28 + 2 unequal charges on the sphere S³ with the logarithmic repulsion −ln r

30 classical particles lie on the unit sphere in ℝ⁴: 28 of kind A with charge q = 1 and 2 of kind B with charge q = 10. A pair at chord distance r has the energy qq′ times −ln r. Enclose the lowest total energy E₀.

Bounds are rounded outwards (lower ones down, upper ones up). Unless stated otherwise, gaps come from the printed bounds.

With t = x·y = 1 − r²/2, two unit charges have f(t) = −½ ln(2 − 2t). The zonal polynomials of S³ are P₁ = t, P₂ = (4t² − 1)/3, P₃ = 2t³ − t, P₄ = (16t⁴ − 12t² + 1)/5, … By the addition theorem, Σ_ij z_i z_j P_k(t_ij) ≥ 0 for any weights z.

First take z = q. Then any h = Σ c_k P_k ≤ f with c₁, c₂, … ≥ 0 gives E₀ ≥ [2304c₀ − 228h(1)]/2, as Σq = 48 and Σq² = 228. That is the Delsarte–Yudin problem for M = 192/19 ≈ 10.105 equal particles. If their low multipoles vanished, a particle's partners would have Σ t^j = M⟨t^j⟩ − 1, with the uniform average ⟨t^j⟩, that is −1, 1.5263, −1, 0.2632, … The best h of degree m touches f at the nodes t of their Gauss or Radau rule, with weights w, and proves 114 Σ w f. The table uses the unrounded t and w.
m | t (w) | f(t) | lower bound
1 | −0.110 (9.11) | −0.3987 | −413.9
2 | −1 (1.49), 0.065 (7.61) | −0.6931, −0.3130 | −389.7
3 | −0.729 (2.63), 0.141 (6.48) | −0.6204, −0.2703 | −385.5

A single h touches f at the same t for all pairs, whatever their charges. Instead give pairs of the kinds a and b their own h_ab = c_ab + Σ G_k[a, b] P_k ≤ f. If the matrices G_k are positive semidefinite, each multipole term T_k = ½ Σ_ij q_i q_j G_k[a_i, a_j] P_k(t_ij) is nonnegative, and E is a constant plus Σ_pairs qq′(f − h_ab) + Σ T_k. A certificate of degree 4, checked in interval arithmetic, is
h_AA = −0.26618 + 0.6238 P₁ + 0.2863 P₂ + 0.1459 P₃ + 0.0563 P₄
h_AB = −0.29982 + 0.5105 P₁ + 0.1317 P₂ + 0.0072 P₃ − 0.0146 P₄
h_BB = −0.34014 + 0.4178 P₁ + 0.0606 P₂ + 0.0004 P₃ + 0.0038 P₄
The G_k pass an exact positivity test, with determinants 1.3×10⁻⁵, 4.9×10⁻⁶, 6.5×10⁻⁶, 7.8×10⁻⁷. The constant is qq′c_ab for each pair, less ½q² Σ_k G_k[a, a] for each particle:
E₀ ≥ 378 × (−0.26618) + 560 × (−0.29982) + 100 × (−0.34014) − 14 × 1.1123 − 100 × 0.4826 = −366.36144.

Semidefinite programs give the best certificates. The middle columns are the dual optimum's nearest shell with at least 0.05 partners, as t (partners), and are uncertified.
degree | A around A | A around B | B around B | lower bound | seconds
1 | 0.06 (27) | −0.162 (28) | −0.438 (1) | −408.3 | 0.07
2 | 0.325 (21.44) | −0.06 (25.55) | −0.529 (1) | −380.9 | 0.1
4 | 0.593 (12.1) | 0.034 (20.04) | −0.398 (1) | −366.33 | 0.2
5 | 0.659 (9.22) | 0.05 (18.89) | −0.376 (1) | −364.595 | 0.2
6 | 0.675 (8.29) | 0.074 (17.74) | −0.375 (1) | −364.189 | 0.3
10 | 0.684 (7.75) | 0.081 (17.16) | −0.365 (1) | −364.040 | 0.5
18 | 0.685 (7.68) | 0.081 (17.14) | −0.364 (1) | −364.031 | 0.96

The best of 800 numerical descents has its nearest pairs in these ranges (up to four in a row).
pairs | t (partners) | energy of all such pairs
A around A | 0.77 to −0.93 (27) | −85.2650
A around B | 0.16 to 0.03 (16.5), −0.42 to −0.54 (8.5), −0.63 to −0.64 (1.5), −0.89 (1) | −226.6406
B around B | −0.41 (1) | −51.8708
So −364.031 ≤ E₀ ≤ −363.776. Relative to the correlation energy (the 104.3 saved over random positions), the gap is 21% with a single h of degree 3, and with matrices 43% at degree 1, 16% at 2, 2.4% at 4, 0.79% at 5, 0.40% at 6, 0.25% at 10 and 0.24% at 18.

From unrounded values, the last gap comes from f − h on AA pairs (26%), T₇ (15%), T₆ (14%), f − h on AB pairs (12%) and other terms, each no larger (33% in all). In the degree-18 certificate, the top eigenvectors of G₁, G₂, …, times the charges, weight a B 8.1, 4.33, 0.33, −1.97, −1.61, 0.72 times as much as an A, against the charge ratio 10.